A band-filling lower bound for the infinite-U Hubbard model on the hexagonal close-packed lattice at n = 1/2

Spin-½ electrons move on an infinite three-dimensional lattice with sites A and B in each cell, and the operators c are projected so that no site is doubly occupied. Each cell's bonds, with the far end's cell offset in brackets, are of two types:
  α: A–B, B–A(1,0,0), B–A(0,1,0), B–A(0,0,1), B–A(1,0,1), B–A(0,1,1)
  β: A–A(1,0,0), B–B(1,0,0), A–A(0,1,0), B–B(0,1,0), A–A(1,−1,0), B–B(1,−1,0)
Each site has twelve bonds.

  H = −Σ_bonds t T_ij,

with T_ij = Σ_σ (c†_iσ c_jσ + h.c.) and n_i = n_i↑ + n_i↓. Here t = −1. There are n = 1/2 electrons per site, or 1 per cell, and e is the ground-state energy per site. How well does Pauli's principle for the projected operators bound e?

Bounds are rounded outwards (lower ones down, upper ones up), and a tiny safety margin can shift even round values. Gaps come from the printed numbers.

All sites are equivalent, so a ground state averaged over lattice symmetries and spin rotations has ⟨n_iσ⟩ = 1/4. The projected operators obey {c_iσ, c†_jσ} = δ_ij (1 − n_i,−σ), so a level ε of the hopping matrix holds at most 3/4 of an electron of each spin. For any μ,
  e ≥ 0.5μ + 2 avg f(ε), with f = min(0, τ) and τ = (3/4)(ε − μ),
where avg is the mean over the levels.

At wave vector k the levels solve ε² − (4 cos k₁ + 4 cos k₂ + 4 cos(k₁ − k₂))ε − 6 cos k₃ + 2 cos 2k₁ + 4 cos(k₁ + k₂) − 2 cos(k₁ + k₃) − 2 cos(k₁ − k₃) + 2 cos 2k₂ − 2 cos(k₂ + k₃) − 2 cos(k₂ − k₃) + 4 cos(2k₁ − k₂) − 2 cos(k₁ − k₂ + k₃) − 2 cos(k₁ − k₂ − k₃) + 4 cos(k₁ − 2k₂) + 2 cos(2k₁ − 2k₂) = 0. Let w sum the products of t over the walks of j steps from A to each site. By j:
    1: −1 on B(−1,0,−1), A(−1,0,0), B(−1,0,0), A(−1,1,0), B(0,−1,−1), A(0,−1,0), B(0,−1,0), B(0,0,−1), B, A(0,1,0), A(1,−1,0), A(1,0,0). Σw² = 12.
    2: 12 on A; 4 on 18 sites; 3 on A(0,0,−1), A(0,0,1); 2 on 18 sites; 1 on 18 sites. Σw² = 540.
    3: −48 on A; −45 on 12 sites; −24 on 6 sites; −18 on 20 sites; −15 on 12 sites; −12 on 6 sites; −9 on 12 sites; −6 on 18 sites; −5 on 6 sites; −3 on 36 sites; −2 on 6 sites; −1 on 18 sites. Σw² = 42240.
    4: 540 on A; 360 on 12 sites; 288 on 6 sites; 240 on A(0,0,−1), A(0,0,1); 204 on 18 sites; 158 on 12 sites; 148 on 6 sites; 96 on 12 sites; 80 on 12 sites; 72 on 6 sites; 64 on 6 sites; 58 on 12 sites; 52 on 24 sites; 48 on 6 sites; 32 on 12 sites; 24 on 12 sites; 18 on 24 sites; 16 on 12 sites; 15 on A(0,0,−2), A(0,0,2); 12 on 24 sites; 8 on 18 sites; 6 on 18 sites; 4 on 36 sites; 2 on 12 sites; 1 on 18 sites. Σw² = 4038300.
The moment M_j = avg ε^j is (−1)^j w at the start, and M_2j = Σw². These and longer walks give M_1 = 0, M_2 = 12, M_3 = 48, M_4 = 540, M_5 = 4320, M_6 = 42240, M_7 = 403200 and M_8 = 4038300.

A site's |t| add up to 12, so x = ε/12 lies in [−1, 1], and any polynomial p(x) ≤ f there gives a bound. It suffices that p ≤ 0 and p ≤ τ, which exact root isolation confirms. The mean of x^j is M_j/12^j.
  μ = −1.3: τ = 0.75ε + 0.975, p = −7.297x² + 2.919x − 0.292, and −0.65 + 2(−0.292 − 7.297 × 1/12) gives e ≥ −2.4502.
  μ = −2.1: τ = 0.75ε + 1.575, p = −11.856x⁴ + 16.085x³ − 5.804x² + 0.236x − 0.003, and −1.05 + 2(−0.003 − 5.804 × 1/12 + 16.085 × 1/36 − 11.856 × 5/192) gives e ≥ −1.7473.
  μ = −2.4: τ = 0.75ε + 1.8, p = −20.963x⁶ + 49.649x⁵ − 41.402x⁴ + 13.813x³ − 1.242x² − 0.115x − 0.002, and −1.2 + 2(−0.002 − 1.242 × 1/12 + 13.813 × 1/36 − 41.402 × 5/192 + 49.649 × 5/288 − 20.963 × 55/3888) gives e ≥ −1.6692.
For the last, with each entry rounded from its exact value:
ε | τ | f | p
−12 | −7.200 | −7.200 | −126.956
−9 | −4.950 | −4.950 | −35.054
−6 | −2.700 | −2.700 | −6.448
−3 | −0.450 | −0.450 | −0.482
0 | 1.800 | 0 | −0.002
3 | 4.050 | 0 | −0.011
6 | 6.300 | 0 | −0.007
9 | 8.550 | 0 | −0.008
12 | 10.800 | 0 | −0.262

Upper bounds come from trial states. Uncorrelated sites, filled at random, have energy 0. A Fermi sea with one fixed spin direction on each site (a net spin of 0.25 per site) gives e ≤ −1.3067. Separate rods holding 5/9 of the bonds, in matrix-product states of bond dimension 50, give e ≤ −0.9643. A gap is the distance from a lower bound to −1.3067, relative to the energy 1.3067 gained over the uncorrelated sites.

Higher degrees use longer walks:
highest degree allowed | μ | lower bound | gap | seconds
2 | −1.3 | −2.4502 | 88% | 0.1
4 | −2.1 | −1.7473 | 34% | 0.1
6 | −2.4 | −1.6692 | 28% | 0.1
8 | −2.38 | −1.6640 | 27% | 0.2
12 | −2.13 | −1.6451 | 26% | 0.3
16 | −2.17 | −1.6235 | 24% | 0.3
24 | −2.2 | −1.6004 | 22% | 0.9

Without the projection, the degree-24 bound on the free band is −1.7291, a gap of 32%.

Anderson's bound instead spreads one cell of H − μN over equivalent terms of an operator h on the sites A011 B100 A101 B101 A111 A201, numbered from 1, and takes its lowest level over all particle numbers. Sites are named by position, so B100 is site B of cell (1,0,0). The best weights, at μ = −3.11, round to
  h = 3.99(T_23 + T_25 + T_34 + T_45)/4 + 2.01(T_26 + T_46)/2 + 0.01(T_13 + T_15)/2 + 2 T_35 + 3.99(T_36 + T_56)/2 + 0.23(n_2 + n_4)/2 + 4(n_3 + n_5)/2 + 1.99 n_6.
With 0, 1, 2, … electrons the lowest levels are about 0.00, −0.772, −0.777, −0.778, −0.775, −0.66, 6.22. The proved minimum gives e ≥ [−0.7783 − 3.11]/2 ≥ −1.9442. A separate certificate, not shown, has less rounded coefficients, and its own minimum over all particle numbers gives −1.9431.
Below, n varies, and new upper bounds are from mean-field states.
n | no projection | degree 24 | cluster | upper bound
1/8 | −0.4928 | −0.4913 | −0.5001 | −0.4667
1/4 | −0.9488 | −0.9396 | −1.0001 | −0.8500
1/2 | −1.7291 | −1.6004 | −1.9431 | −1.3067
3/4 | −2.3051 | −1.7251 | −2.1734 | −1.2603
7/8 | −2.5121 | −1.3731 | −1.5001 | −0.8935
The cluster never beats the degree-24 bound here.

Result: −1.6004 ≤ e ≤ −1.3067, a gap of 22%. The lower bound comes from band filling at degree 24, by a separate certificate that is not shown.